A correlation in the lattice gas on the stacked square–octagon lattice with two types of bond

The infinite stacked square–octagon lattice has sites A, B, C and D in each cell (x,y,z). With a bare letter meaning cell 0, the bonds of type 1 are the translates of A–A(0,0,1), A–B, A–C, B–B(0,0,1), B–D, C–C(0,0,1), C–D and D–D(0,0,1); those of type 2 are the translates of A–D(0,−1,0) and B–C(−1,0,0). Each site holds n = 0 or 1 particles. The Boltzmann weight has a factor (5/2)^(nᵢnⱼ) for each bond of type 1, (1/2)^(nᵢnⱼ) for each bond of type 2 and (1/5)^nᵢ for each site. Bound ⟨nᵢnⱼ⟩ on sites B and D, averaged over the lattice's symmetries, in any periodic Gibbs state.

Bounds are rounded outwards (lower ones down, upper ones up), and the gaps between them come from the printed numbers.

Averaging over lattice symmetries keeps a state Gibbs. In a Gibbs state any finite set of free sites has Boltzmann probabilities given its boundary (the Dobrushin–Lanford–Ruelle equations), but the boundary's distribution is unknown. So any quantity's average lies between its least and greatest conditional mean, and terms that average to zero by symmetry may be added to it first. The tables give these conditional means, with one boundary state for each distinct row of means, and in each ⟨X⟩ is the wanted average.

Let site 0 = A be free, with the boundary 1 = A(0,0,1), 2 = A(0,0,−1), 3 = B, 4 = C, 5 = D(0,−1,0). Take X = (n₀n₃ + n₀n₄)/2, Y = n₀, V = (n₃ + n₄)/2 and W = n₅. By symmetry ⟨Y⟩ = ⟨V⟩ and ⟨Y⟩ = ⟨W⟩.
boundary | odds 0:1 | X | Y | V | W | X + (3/7)(Y − V) − (1/9)(Y − W) | X + (6/5)(Y − V) − (2/11)(Y − W)
00000 | 5:1 | 0 | 1/6 | 0 | 0 | 10/189 | 0.170
00001 | 10:1 | 0 | 1/11 | 0 | 1 | 0.140 | 0.274
00010 | 2:1 | 1/6 | 1/3 | 1/2 | 0 | 0.058 | −0.094
00011 | 4:1 | 1/10 | 1/5 | 1/2 | 1 | 0.060 | −0.115
00110 | 4:5 | 5/9 | 5/9 | 1 | 0 | 0.303 | −0.079
00111 | 8:5 | 5/13 | 5/13 | 1 | 1 | 0.189 | −0.242
01000 | 2:1 | 0 | 1/3 | 0 | 0 | 0.106 | 0.339
01001 | 4:1 | 0 | 1/5 | 0 | 1 | 0.175 | 0.385
01010 | 4:5 | 5/18 | 5/9 | 1/2 | 0 | 0.240 | 0.243
01011 | 8:5 | 5/26 | 5/13 | 1/2 | 1 | 0.211 | 0.166
01110 | 8:25 | 25/33 | 25/33 | 1 | 0 | 0.570 | 0.329
01111 | 16:25 | 25/41 | 25/41 | 1 | 1 | 0.486 | 0.212
11000 | 4:5 | 0 | 5/9 | 0 | 0 | 0.176 | 0.566
11001 | 8:5 | 0 | 5/13 | 0 | 1 | 0.233 | 0.573
11010 | 8:25 | 25/66 | 25/33 | 1/2 | 0 | 0.405 | 0.550
11011 | 16:25 | 25/82 | 25/41 | 1/2 | 1 | 0.395 | 0.508
11110 | 16:125 | 125/141 | 125/141 | 1 | 0 | 0.739 | 1523/2585
11111 | 32:125 | 125/157 | 125/157 | 1 | 1 | 0.731 | 0.589
X + (3/7)(Y − V) − (1/9)(Y − W) is least at 00000, so ⟨X⟩ ≥ 10/189. X + (6/5)(Y − V) − (2/11)(Y − W) is greatest at 11110, so ⟨X⟩ ≤ 1523/2585.

Using every such identity gives a linear program for the boundary states' probabilities. Each row below adds one set of free sites, which replaces any that it contains. Gaps are relative to |⟨nᵢnⱼ⟩|, which is 0.259 at the Monte Carlo estimate.
region added | unknowns | ⟨nᵢnⱼ⟩ ≥ | ⟨nᵢnⱼ⟩ ≤ | gap | time
each single site | 18 | 0.140 | 0.419 | 108% | 0.01 s
A, B | 88 | 0.199 | 0.348 | 58% | 0.01 s
D(0,−1,0), A | 146 | 0.202 | 0.336 | 52% | 0.03 s
A, A(0,0,1) | 234 | 0.204 | 0.331 | 49% | 0.07 s
A, B, C | 482 | 0.221 | 0.318 | 37% | 0.2 s
A, B, A(0,0,1) | 1,418 | 0.228 | 0.306 | 30% | 4 s
A, B, C, A(0,0,1) | 1,210 | 0.230 | 0.306 | 29% | 2 s
A, A(0,0,1), B(0,0,1), C(0,0,1), A(0,0,2) | 1,306 | 0.231 | 0.302 | 27% | 2 s

In row 4, the range is [0.020, 0.772] from one region and its own symmetries alone, [0.147, 0.383] with identities between single sites and [0.194, 0.368] with those between pairs. The largest shifts, in total variation, that each neighbour alone can cause in a site's distribution sum to as much as 4×120/533 + 20/117 ≈ 1.07, so Dobrushin's criterion does not apply. With the weight (5/2)^(nᵢnⱼ) changed to w^(nᵢnⱼ), row 4 gives [0.039, 0.043] at w = 4/3, [0.060, 0.080] at w = 5/3, [0.810, 0.886] at w = 4 and [0.979, 0.983] at w = 6.